The equation of state of the t–J model on a chain with four-rings, pentagons and three sites per cell

Spin-½ electrons move on an infinite one-dimensional lattice with sites A, B and C in each cell, and the operators c are projected so that no site is doubly occupied. Each cell's bonds, with the far end's cell offset in brackets, are of four types:
  α: A–B
  β: A–C
  γ: A–C(1), C–A(1)
  δ: B–B(1)
Coordination numbers are 4 for A, and 3 for B and C.

  H = Σ_bonds [−t T_ij + J(S_i·S_j − (1/4) n_i n_j)],

with T_ij = Σ_σ (c†_iσ c_jσ + h.c.), n_i = n_i↑ + n_i↓ and S_i the spin at i. Here t = 1 and J = 0.3. Let e(n) be the ground-state energy per site at n electrons per site. What do bounds on it prove about the chemical potential, the charge gap at n = 2/3 and phase separation?

Bounds are rounded outwards (lower ones down, upper ones up), the lines' intercepts down and trial values Φ up. Percentages come from the printed numbers.

Lower bounds come from Anderson's argument. In a symmetry-averaged state equivalent terms have equal means, so one cell of H − μ Σ n_i has the same mean as any cluster operator h with the same total coefficient for each type of term. That mean is at least the lowest level of h over all particle numbers. The coefficients are optimized on the sites A0 B0 C0 A1 B1, and then on A0 B0 C0 A1 B1 C1 A2 B2 C2, there with T_ij and S_i·S_j allowed on further pairs, in 2 s a point. Sites are named by position, so B1 is site B of cell 1. Upper bounds are from matrix-product states of bond dimension up to 56. The gap between the two is given relative to the energy that the upper bound gains over uncorrelated sites, filled at random.

At n = 2/3, with sites numbered from 1 as listed, the coefficients on five sites, at μ = 1.41, round to
  h = −0.45 T_12 − 0.55 T_45 − T_13 − 2 T_34 − T_25 + 0.07 S_1·S_2 + 0.23 S_4·S_5 + 0.3 S_1·S_3 + 0.6 S_3·S_4 + 0.3 S_2·S_5 − 0.085 n_1 n_2 + 0.01 n_4 n_5 − 0.075 n_1 n_3 − 0.15 n_3 n_4 − 0.075 n_2 n_5 − 0.29 n_1 − 1.12 n_4 − 0.68 n_2 − 0.73 n_5 − 1.41 n_3.
With 0, 1, 2, … electrons the lowest levels are about 0.00, −3.51, −5.40, −6.030, −6.031, −5.33. The proved minimum gives e ≥ [−6.0314 + 1.41 × 2]/3 ≥ −1.071.

The table's other lower bounds, including all those on 9 sites, come from separate certificates that are not shown. Unless stated otherwise, what follows uses the better lower bound in each row. Each certificate holds at every density, as a line of slope μ below e(n).
n | lower bound, 5 sites | lower bound, 9 sites | upper bound | uncorrelated sites | gap | the better bound's line
1/9 | −0.376 | −0.376 | −0.351 | −0.002 | 7.2% | −0.001 − 3.383n
1/6 | −0.564 | −0.529 | −0.494 | −0.003 | 7.1% | −0.073 − 2.74n
1/3 | −0.991 | −0.823 | −0.749 | −0.014 | 10% | −0.408 − 1.245n
4/9 | −1.165 | −0.920 | −0.834 | −0.025 | 11% | −0.695 − 0.507n
1/2 | −1.179 | −0.933 | −0.844 | −0.031 | 11% | −0.897 − 0.073n
2/3 | −1.071 | −0.887 | −0.788 | −0.056 | 14% | −1.489 + 0.902n
7/9 | −0.913 | −0.746 | −0.669 | −0.076 | 13% | −1.807 + 1.363n
5/6 | −0.778 | −0.653 | −0.593 | −0.087 | 12% | −2.072 + 1.702n
8/9 | −0.640 | −0.554 | −0.502 | −0.099 | 13% | −2.272 + 1.932n
Exactly, e(0) = 0.

Since e is convex, its slopes on either side of n lie between those of any chords to a lower and a higher density. The best chords give:
  n = 1/9: μ ≥ (−0.376 − 0)/(1/9) ≥ −3.39 and μ ≤ (−0.494 + 0.376)/(1/18) ≤ −2.12
  n = 1/6: μ ≥ (−0.529 − 0)/(1/6) ≥ −3.18 and μ ≤ (−0.749 + 0.529)/(1/6) ≤ −1.32
  n = 1/3: μ ≥ (−0.823 + 0.494)/(1/6) ≥ −1.98 and μ ≤ (−0.844 + 0.823)/(1/6) ≤ −0.12
  n = 4/9: μ ≥ (−0.920 + 0.494)/(5/18) ≥ −1.54 and μ ≤ (−0.788 + 0.920)/(2/9) ≤ 0.60
  n = 1/2: μ ≥ (−0.933 + 0.749)/(1/6) ≥ −1.11 and μ ≤ (−0.788 + 0.933)/(1/6) ≤ 0.87
  n = 2/3: μ ≥ (−0.887 + 0.834)/(2/9) ≥ −0.24 and μ ≤ (−0.502 + 0.887)/(2/9) ≤ 1.74
  n = 7/9: μ ≥ (−0.746 + 0.788)/(1/9) ≥ 0.37 and μ ≤ (−0.502 + 0.746)/(1/9) ≤ 2.20
  n = 5/6: μ ≥ (−0.653 + 0.788)/(1/6) ≥ 0.81 and μ ≤ (−0.502 + 0.653)/(1/18) ≤ 2.72
  n = 8/9: μ ≥ (−0.554 + 0.788)/(2/9) ≥ 1.05
The charge gap at n = 2/3, the jump of the slope, is at most 1.74 + 0.24 = 1.98. Chords cannot show that it is positive.

If two densities coexist, e is linear between them. That rules out these pairs, and any that enclose them:
  1/9 and 1/3: mixed with weights 3/4 and 1/4, they have energy at least −0.488, but e(1/6) ≤ −0.494;
  1/6 and 1/2: mixed with weights 1/2 and 1/2, they have energy at least −0.731, but e(1/3) ≤ −0.749;
  1/3 and 7/9: mixed with weights 5/8 and 3/8, they have energy at least −0.795, but e(1/2) ≤ −0.844;
  4/9 and 5/6: mixed with weights 3/7 and 4/7, they have energy at least −0.768, but e(2/3) ≤ −0.788;
  1/2 and 8/9: mixed with weights 4/7 and 3/7, they have energy at least −0.771, but e(2/3) ≤ −0.788.

At a given μ the density minimizes e − μn. A line a + sn and a trial value Φ of e − μn then require a + (s − μ)n ≤ Φ.
  At μ = −2.5 the state with n = 1/6 reaches −0.077, so n ≥ (−0.077 + 0.001)/(−3.383 + 2.5) ≥ 0.08 and n ≤ (−0.077 + 0.408)/(−1.245 + 2.5) ≤ 0.27.
  At μ = −1.5 the state with n = 1/3 reaches −0.249, so n ≥ (−0.249 + 0.073)/(−2.74 + 1.5) ≥ 0.14 and n ≤ (−0.249 + 0.695)/(−0.507 + 1.5) ≤ 0.45.
  At μ = 0 the state with n = 1/2 reaches −0.844, so n ≥ (−0.844 + 0.408)/(−1.245) ≥ 0.35 and n ≤ (−0.844 + 1.807)/1.363 ≤ 0.71.
  At μ = 1 the state with n = 2/3 reaches −1.454, so n ≥ (−1.454 + 0.897)/(−0.073 − 1) ≥ 0.51 and n ≤ (−1.454 + 2.272)/(1.932 − 1) ≤ 0.88.